Casimir inequalities for a spin-½ Heisenberg strip with two sites, one triangle and two pentagons per cell

Each cell n ∈ ℤ has spins aₙ and bₙ of length ½ (ħ = 1), and

H = Σₙ [4 (aₙ·bₙ + aₙ·bₙ₊₁ + bₙ·aₙ₊₂) − 3 aₙ·aₙ₊₂].

Bound the ground-state energy per cell, e, in exact rationals by adding angular momenta.

Bounds and percentage ranges are rounded outwards (lower ends down, upper ends up), but a fraction's decimal after ≈ is rounded to the nearest. The gap and percentages come from the printed bounds.

Averaged over n, let x = ⟨aₙ·bₙ⟩, y = ⟨aₙ·bₙ₊₁⟩, z = ⟨aₙ·aₙ₊₂⟩ and u = ⟨bₙ·aₙ₊₂⟩, so that e = 4x + 4y − 3z + 4u. A block here is two groups of spins, with one coupling inside each and one between them. The pairs in a group of total length A add up to [A(A + 1) − Σs(s + 1)]/2, and groups of lengths A ≥ B have a scalar product in [−B(A + 1), AB]. A block's lowest level is a linear inequality on the means, and a linear program combines these.

Single bonds give x ≥ −3/4, y ≥ −3/4, z ≤ 1/4 and u ≥ −3/4, so e ≥ −3 − 3 − 3/4 − 3 = −39/4 = −9.75.

Blocks of three spins:
- a₁·(b₁ + b₂) ≥ −½×(1 + 1), so x + y ≥ −1 (the last optimum had −3/2).
- b₁·(a₁ + a₃) ≥ −½×(1 + 1), so x + u ≥ −1 (was −3/2).
- b₂·(a₁ + a₄) ≥ −½×(1 + 1), so y + u ≥ −1 (was −3/2).
Then e = 2(x + y) + 2(x + u) + 2(y + u) − 3z ≥ −2 − 2 − 2 − 3/4 = −27/4 = −6.75. An optimal point is x = −1/2, y = −1/2, z = 1/4, u = −1/2.

Blocks of four spins:
- b₂·(a₁ + a₂ + a₄) ≥ −½×(3/2 + 1), so x + y + u ≥ −5/4 (was −3/2).
Then e = 4(x + y + u) − 3z ≥ −5 − 3/4 = −23/4 = −5.75. An optimal point is x = −3/4, y = −1/4, z = 1/4, u = −1/4. Such blocks of five or six gain nothing in x, y, z and u alone.

All two-group blocks of up to six among nine consecutive spins (ordered a₁, b₁, a₂, …), with 16 unknowns, stay at −23/4.

From above, take products of blocks in which two groups at full length are coupled to their least total spin. The projection theorem gives the moments, and a bond between blocks has their product. Periods of 1, 2, 3 and 4 cells were searched.
- Single spins, repeated every cell: point a₁ up and b₁ down. Then x = −1/4, y = −1/4, z = 1/4 and u = −1/4, so e ≤ −15/4 = −3.75.
- Pairs: nothing lower was found.
- Up to four spins, repeated every four cells: couple a₁ + a₂ + a₄ (spin 3/2) with b₂ to total spin 1, pointing up, so that, for example, ⟨a₁·b₂⟩ = −5/12, ⟨aᶻ₁⟩ = 5/12 and ⟨bᶻ₂⟩ = −1/4; likewise b₁ + b₃ + b₄ with a₃, pointing down. Then x = (−2×25/144 − 2×5/12)/4 = −85/288, y = (−2×5/12 − 2×25/144)/4 = −85/288, z = (2×5/48 + 1/4 + 25/144)/4 = 91/576 and u = (−2×5/12 − 2×25/144)/4 = −85/288, so e ≤ −257/64 ≈ −4.0156.

Numerically, weighted clusters of 13 spins certify e ≥ −5.218 (2 s for the best cluster tried), and a matrix-product state of bond dimension 32 certifies e ≤ −4.997 (0.7 s). The gap between the rational bounds −23/4 and −257/64 is 1.73, about 35% of |e| ≈ 4.997. By the numerical bounds, the rational lower bound's own error is 30 to 44% of that gap.

The matrix-product state has x = −0.3907, y = −0.3527, z = 0.2027 and u = −0.3539 (uncertified). Its excess over −23/4, which includes its own error, is the sum of each inequality's slack times its multiplier:

inequality | slack | multiplier | product
x + y + u ≥ −5/4 | 0.1527 | 4 | 0.6108
z ≤ 1/4 | 0.0473 | 3 | 0.1419

These products, from the rounded means, add up to 0.7527.